Certified bond orders and spin correlations of decapentaene in the Hubbard model

The molecule is C₁₀H₁₂, with the SMILES C=CC=CC=CC=CC=C. Its 10 carbons, numbered in that order, have one π orbital each, and the nine bonds are 1–2–…–10. The Hamiltonian is H = −t Σ hᵢⱼ + U Σ nᵢ↑nᵢ↓, where hᵢⱼ = Σσ (c†ᵢσ cⱼσ + h.c.) hops along a bond. Here t = 1 and U = 6, so energies are in units of t.

Consider the lowest state of this finite lattice model with 10 π electrons and total spin S = Sᶻ = 0, or the equal mixture if there are several. We bound its expectation values of 11 local operators X, such as h₁₂, n₁↑n₁↓ and S₁·S₂. A bond's order is ⟨hᵢⱼ⟩/2.

Bounds are rounded outwards (lower ones down, upper ones up). Ratios and percentages come from the printed numbers.

The Hückel levels are ±1.919, ±1.683, ±1.310, ±0.831 and ±0.285, so 10 free electrons close a shell below a gap of 0.570. Atom by atom, the frontier orbitals are (0.42, 0.12, −0.39, −0.23, 0.32, 0.32, −0.23, −0.39, 0.12, 0.42) at −0.285 and (0.42, −0.12, −0.39, 0.23, 0.32, −0.32, −0.23, 0.39, 0.12, −0.42) at 0.285. A Lanczos vector of spin 0 over 63,504 determinants shows that the lowest singlet has ⟨H⟩ ≤ −3.9419, against −2.9255 for the best determinant found, a correlation energy of 1.0164. So that singlet's ⟨X⟩ lies between the least and greatest values over all moments that obey its ceiling on ⟨H⟩, make ⟨A†B⟩ a positive semidefinite matrix, and have ⟨A†Z⟩ = 0 for Z = Σnᵢ − 10 and the total Sᶻ and S⁺. They are also invariant under spin rotations, particle–hole conjugation and the symmetry (1↔10, 2↔9, 3↔8, 4↔7, 5↔6). A and B run over 1, cᵢσ, nᵢ, nᵢ↑nᵢ↓, cᵢ↑cᵢ↓ and the spins Sᵢ and the families below, together with adjoints, spin-rotated images and i ↔ j.

level | added | moments | ⟨H⟩ ≥ | room under the ceiling | room/correlation energy | seconds for all X
1 | nᵢ↓cᵢ↑ on the 10 atoms | 155 | −4.8452 | 0.9033 | 89% | 2.6
2 | Sᶻᵢcⱼ↑ + S⁻ᵢcⱼ↓ on the 9 bonds; Sᶻᵢcₖ↑ + S⁻ᵢcₖ↓ on the 8 pairs i, k two bonds apart | 416 | −4.1453 | 0.2034 | 20% | 7.8
3 | nᵢcⱼ↑ on the 9 bonds; S⁺ᵢcⱼ↓ on the 9 bonds; c†ᵢσ cⱼσ′ and cᵢσ cⱼσ′ on the 9 bonds; Sᵢ×Sⱼ on the 9 bonds | 822 | −4.1148 | 0.1729 | 17% | 30
4 | stationarity conditions, ⟨[H, A†B]⟩ = 0, true of any eigenstate, for A and B of the form cᵢ↑ or nᵢ↓cᵢ↑ | 848 | −4.0461 | 0.1042 | 10% | 32

Each end of each interval on ⟨X⟩ has its own verified certificate.

X | free electrons | level 1 | level 2 | level 3 | level 4 | symmetry-averaged trial state
h₁₂ | 1.715 | [0.08, 1.68] | [0.49, 1.36] | [0.533, 1.333] | [0.736, 1.101] | 1.008
h₂₃ | 1.000 | [0.00, 1.57] | [0.27, 1.15] | [0.293, 1.100] | [0.381, 0.882] | 0.592
h₃₄ | 1.494 | [0.01, 1.59] | [0.47, 1.31] | [0.498, 1.271] | [0.627, 1.070] | 0.922
h₄₅ | 1.088 | [0.01, 1.61] | [0.32, 1.19] | [0.339, 1.153] | [0.409, 0.958] | 0.632
h₅₆ | 1.459 | [−0.37, 1.79] | [0.31, 1.41] | [0.356, 1.375] | [0.532, 1.097] | 0.907
h₁₂ − h₂₃ | 0.715 | [−1.16, 1.37] | [−0.52, 0.94] | [−0.440, 0.908] | [−0.133, 0.717] | 0.416
n₁↑n₁↓ | 0.250 | [0.000, 0.135] | [0.011, 0.079] | [0.0134, 0.0756] | [0.0284, 0.0480] | 0.0398
n₂↑n₂↓ | 0.250 | [0.008, 0.169] | [0.028, 0.103] | [0.0304, 0.0991] | [0.0530, 0.0701] | 0.0589
S₁·S₂ | −0.276 | [−0.75, 0.75] | [−0.69, −0.24] | [−0.678, −0.273] | [−0.659, −0.360] | −0.584
S₁·S₃ | 0.000 | [−0.74, 0.74] | [−0.18, 0.23] | [−0.118, 0.219] | [−0.025, 0.212] | 0.156
S₂·S₃ | −0.094 | [−0.73, 0.73] | [−0.55, −0.01] | [−0.525, −0.021] | [−0.473, −0.059] | −0.231

Level 1 proves that the interaction lowers ⟨n₁↑n₁↓⟩ and that the interaction lowers ⟨n₂↑n₂↓⟩. Level 4 proves that the interaction lowers ⟨S₁·S₂⟩. No level proves that bond 1–2 has a higher order than 2–3 or that the spins on atoms 1 and 3 are ferromagnetically correlated, as in the trial state. Subtracting level 4's intervals of h₁₂ and h₂₃ would give [−0.146, 0.720], about the same as bounding the difference itself. Stationarity narrows the intervals by 18% for S₂·S₃ up to 75% for n₂↑n₂↓.

A worse trial state raises the ceiling. At level 3 the interval for h₂₃ then grows like this:

ceiling raised by | room | interval | width/√room
0 | 0.1729 | [0.293, 1.100] | 1.9
0.2 | 0.3729 | [0.122, 1.278] | 1.9
0.5 | 0.6729 | [−0.042, 1.456] | 1.8
3 | 3.1729 | [−0.791, 1.959] | 1.5

From the first row to the third, the width goes as the room to the power 0.46, near the ½ expected if the least energy at fixed ⟨X⟩ is quadratic in ⟨X⟩.